Choosing moments to bound the energy of a C₁₀H₁₀ hydrocarbon with one triangle in the Pariser–Parr–Pople model

The molecule is C₁₀H₁₀, with the SMILES C=CC(=C)C=CC1=CC1=C. Its 10 carbons, numbered in that order, have one π orbital each, and the 10 bonds are 1–2–3–4, 5–6–7–8–9–10, 3–5 and 7–9. The Hamiltonian is H = −Σ tᵢⱼhᵢⱼ + U Σ nᵢ↑nᵢ↓ + Σ Vᵢⱼ(nᵢ − 1)(nⱼ − 1), where hᵢⱼ = Σσ (c†ᵢσ cⱼσ + h.c.) hops along a bond. The hopping tᵢⱼ is 2.2 eV on 2–3, 3–5, 6–7, 7–9 and 8–9, and 2.6 eV on the other bonds, with U = 8 eV. The geometry is idealized as flat, with bonds of 1.4 Å, regular rings, radial bonds from the rings and 120° angles in the chains; 1–2–3–5, 2–3–5–6, 3–5–6–7 and 5–6–7–9 are trans. The last sum has each pair of atoms once. At r Å apart, Vᵢⱼ is the screened form U/(2√(1 + 0.6117r²)) rounded to 0.01 eV, which at the shortest distances gives 2.70 eV at 1.40 Å, 1.87 eV at 2.42 Å and 1.71 eV at 2.70 Å.

E₀ is the lowest energy of this finite lattice model with 10 π electrons. Which of 11 families of constraints raise a lower bound on it most cheaply?

Bounds are rounded outwards (lower ones down, upper ones up), and in the table of candidates, shares between 1.5% and 2% are rounded down. Unless stated otherwise, gaps and percentages come from the printed numbers.

The Hückel levels are −5.530, −4.519, −2.710, −1.679, −0.798, 1.204, 2.152, 3.310, 3.813 and 4.756 eV, so 10 free electrons close a shell below a gap of 2.002 eV, at a total of −30.47 eV. With the interaction, the best determinant found, which breaks spin symmetry with |n↑ − n↓| up to 0.58, gives E₀ ≤ −16.9301 eV, and a Lanczos vector of spin 0 over 63,504 determinants gives E₀ ≤ −19.3063 eV. Their difference, 2.3762 eV, serves as the correlation energy.

A ground state makes the matrix ⟨A†B⟩ positive semidefinite for A, B in any list of operators, and has ⟨A†(Σnᵢ − 10)⟩ = 0, so the least ⟨H⟩ under these conditions is a lower bound. The first list has 1, cᵢσ, nᵢ, nᵢ↑nᵢ↓, cᵢ↑cᵢ↓, the spins Sᵢ and their adjoints. Averaging over spin rotations leaves 335 unknown moments, and the bound is −29.9265 eV. No state has the optimal moments found. They make atom 2 empty, single and double with probabilities p₀ = 0.000, p₁ = 1.000 and p₂ = 0.000, for which Cauchy–Schwarz limits √(⟨h₁₂⟩² + ⟨h₂₃⟩²) to √(8p₁)(√p₀ + √p₂) = 0.00, yet they have √(1.862² + 0.719²) = 2.00.

At atom 3 the equations of motion are
  [c₃↑, H] = −2.2c₂↑ − 2.6c₄↑ − 2.2c₅↑ + 8n₃↓c₃↑ + φc₃↑,
  [n₃↓c₃↑, H] = 8n₃↓c₃↑ + φn₃↓c₃↑ − 2.2(n₃↓c₂↑ − S⁻₃c₂↓ + c†₂↓c₃↑c₃↓) − 2.6(n₃↓c₄↑ − S⁻₃c₄↓ + c†₄↓c₃↑c₃↓) − 2.2(n₃↓c₅↑ − S⁻₃c₅↓ + c†₅↓c₃↑c₃↓),
where φ = 2.7(n₂ − 1) + 2.7(n₄ − 1) + 2.7(n₅ − 1) + 1.87(n₁ − 1) + … is the potential of the other atoms.
They suggest some of these 11 candidates, each taken together with adjoints, spin-rotated images and i ↔ j:
- Hubbard operators: nᵢ↓cᵢ↑ on the 10 atoms
- hops: Σσ c†ᵢσ cⱼσ on the 10 bonds
- singlet pairs: cᵢ↑cⱼ↓ − cᵢ↓cⱼ↑ on the 10 bonds
- spin-dressed electrons: Sᶻᵢcⱼ↑ + S⁻ᵢcⱼ↓ on the 10 bonds
- charge-dressed electrons: nᵢcⱼ↑ on the 10 bonds
- assisted hops: Σσ (nᵢ,−σ − ½)c†ᵢσ cⱼσ on the 10 bonds
- distant spin dressings: Sᶻᵢcₖ↑ + S⁻ᵢcₖ↓ on the 10 pairs i, k two bonds apart
- distant charge dressings: nᵢcₖ↑ on the 10 pairs i, k two bonds apart
- two-site density matrices: ρ ⪰ 0 on the 10 bonds
- three-site density matrices: ρ ⪰ 0 on the 11 connected triples
- stationarity conditions: ⟨[H, A†B]⟩ = 0, true of any eigenstate, for A and B of the form cᵢ↑ or nᵢ↓cᵢ↑

Each round tries every candidate left. The table gives the share of the remaining gap that it closes, and in brackets the moments that it adds. Of those that close at least 2% and a third of the round's largest share, the best per added moment is kept. A row ends when its family is kept. We stop after six rounds. Figures for sets whose bounds aren't printed use unrounded values.

candidate | round 1 | round 2 | round 3 | round 4 | round 5 | round 6
Hubbard operators | 83% (135) | 71% (105)
hops | 55% (270) | 33% (250) | 21% (250) | 48% (244)
singlet pairs | 58% (145) | 28% (125) | 2% (125) | 1% (125) | 11% (109) | 1.8% (89)
spin-dressed electrons | 0% (357) | 45% (327) | 46% (481)
charge-dressed electrons | 63% (355) | 36% (325) | 42% (479) | 50% (742) | 33% (709) | 19% (612)
assisted hops | 53% (740) | 29% (710) | 10% (700) | 7% (694) | 17% (924) | 15% (740)
distant spin dressings | 0% (358) | 9% (358) | 22% (482) | 18% (770) | 42% (748) | 21% (728)
distant charge dressings | 3% (356) | 4% (356) | 22% (480) | 27% (809) | 15% (769) | 13% (709)
two-site density matrices | 44% (30)
three-site density matrices | 80% (808) | 65% (778) | 45% (748) | 42% (623) | 53% (557)
stationarity conditions | 0% (180) | 0% (180) | 0% (180) | 0% (180) | 0.1% (170) | <0.1% (170)

round | added | moments | largest block | seconds for the kept set | E₀ ≥ | gap/correlation energy
1 | two-site density matrices | 365 | 20 | 0.4 | −25.2663 | 251%
2 | Hubbard operators | 470 | 20 | 0.5 | −21.0225 | 72%
3 | spin-dressed electrons | 951 | 40 | 1.5 | −20.2326 | 39%
4 | hops | 1195 | 40 | 1.5 | −19.7866 | 20%
5 | three-site density matrices | 1752 | 40 | 5.2 | −19.5343 | 9.6%
6 | charge-dressed electrons | 2364 | 60 | 16 | −19.4910 | 7.8%

The spin-dressed electrons work together with the two-site density matrices: they raise the bound by under 0.001 eV in round 1, but by 2.709 eV in round 2. Once the Hubbard operators are in, the gain from three-site density matrices falls from 3.865 eV to 0.772 eV. Leaving one family out of the final set multiplies its gap by 1.00 (two-site density matrices), 1.46 (Hubbard operators), 2.3 (spin-dressed electrons), 1.99 (hops), 1.74 (three-site density matrices) and 1.23 (charge-dressed electrons).

Here are some uncertified moments of the optima found, beside the trial state's. Spin correlations are left out where the energy needn't fix them yet.

moment | round 1 | round 2 | round 6 | trial state
⟨n₁⟩ | 1.000 | 1.001 | 0.999 | 0.999
⟨n₃⟩ | 1.001 | 1.002 | 1.001 | 1.000
⟨n₄⟩ | 1.000 | 1.001 | 0.999 | 0.997
⟨n₅⟩ | 0.995 | 0.992 | 0.994 | 0.993
⟨n₁↑n₁↓⟩ | 0.104 | 0.128 | 0.136 | 0.137
⟨n₂↑n₂↓⟩ | 0.105 | 0.151 | 0.154 | 0.155
⟨n₃↑n₃↓⟩ | 0.053 | 0.165 | 0.170 | 0.171
⟨n₄↑n₄↓⟩ | 0.053 | 0.109 | 0.129 | 0.135
⟨n₅↑n₅↓⟩ | 0.057 | 0.133 | 0.149 | 0.153
⟨h₁₂⟩ | 1.624 | 1.648 | 1.677 | 1.691
⟨h₂₃⟩ | 1.123 | 0.759 | 0.659 | 0.630
⟨h₃₄⟩ | 1.222 | 1.460 | 1.528 | 1.581
⟨h₃₅⟩ | 1.068 | 0.835 | 0.744 | 0.667
⟨h₅₆⟩ | 1.286 | 1.441 | 1.522 | 1.579
⟨S₁·S₂⟩ | – | – | −0.483 | −0.487
⟨S₂·S₃⟩ | – | – | −0.082 | −0.071
⟨S₃·S₄⟩ | – | – | −0.408 | −0.426
⟨S₃·S₅⟩ | – | – | −0.112 | −0.080

The mean occupations per one-electron orbital, each rounded on its own, are:

level | round 1 | round 2 | round 6 | trial state
−5.530 | 1.988 | 1.982 | 1.948 | 1.947
−4.519 | 1.977 | 1.966 | 1.939 | 1.934
−2.710 | 1.932 | 1.920 | 1.906 | 1.902
−1.679 | 1.866 | 1.826 | 1.857 | 1.861
−0.798 | 1.897 | 1.587 | 1.777 | 1.815
1.204 | 0.212 | 0.363 | 0.210 | 0.167
2.152 | 0.027 | 0.152 | 0.114 | 0.117
3.310 | 0.044 | 0.102 | 0.104 | 0.100
3.813 | 0.038 | 0.067 | 0.087 | 0.096
4.756 | 0.018 | 0.033 | 0.058 | 0.060

With the multipliers checked in interval arithmetic, the families kept give −19.4910 ≤ E₀ ≤ −19.3063 eV.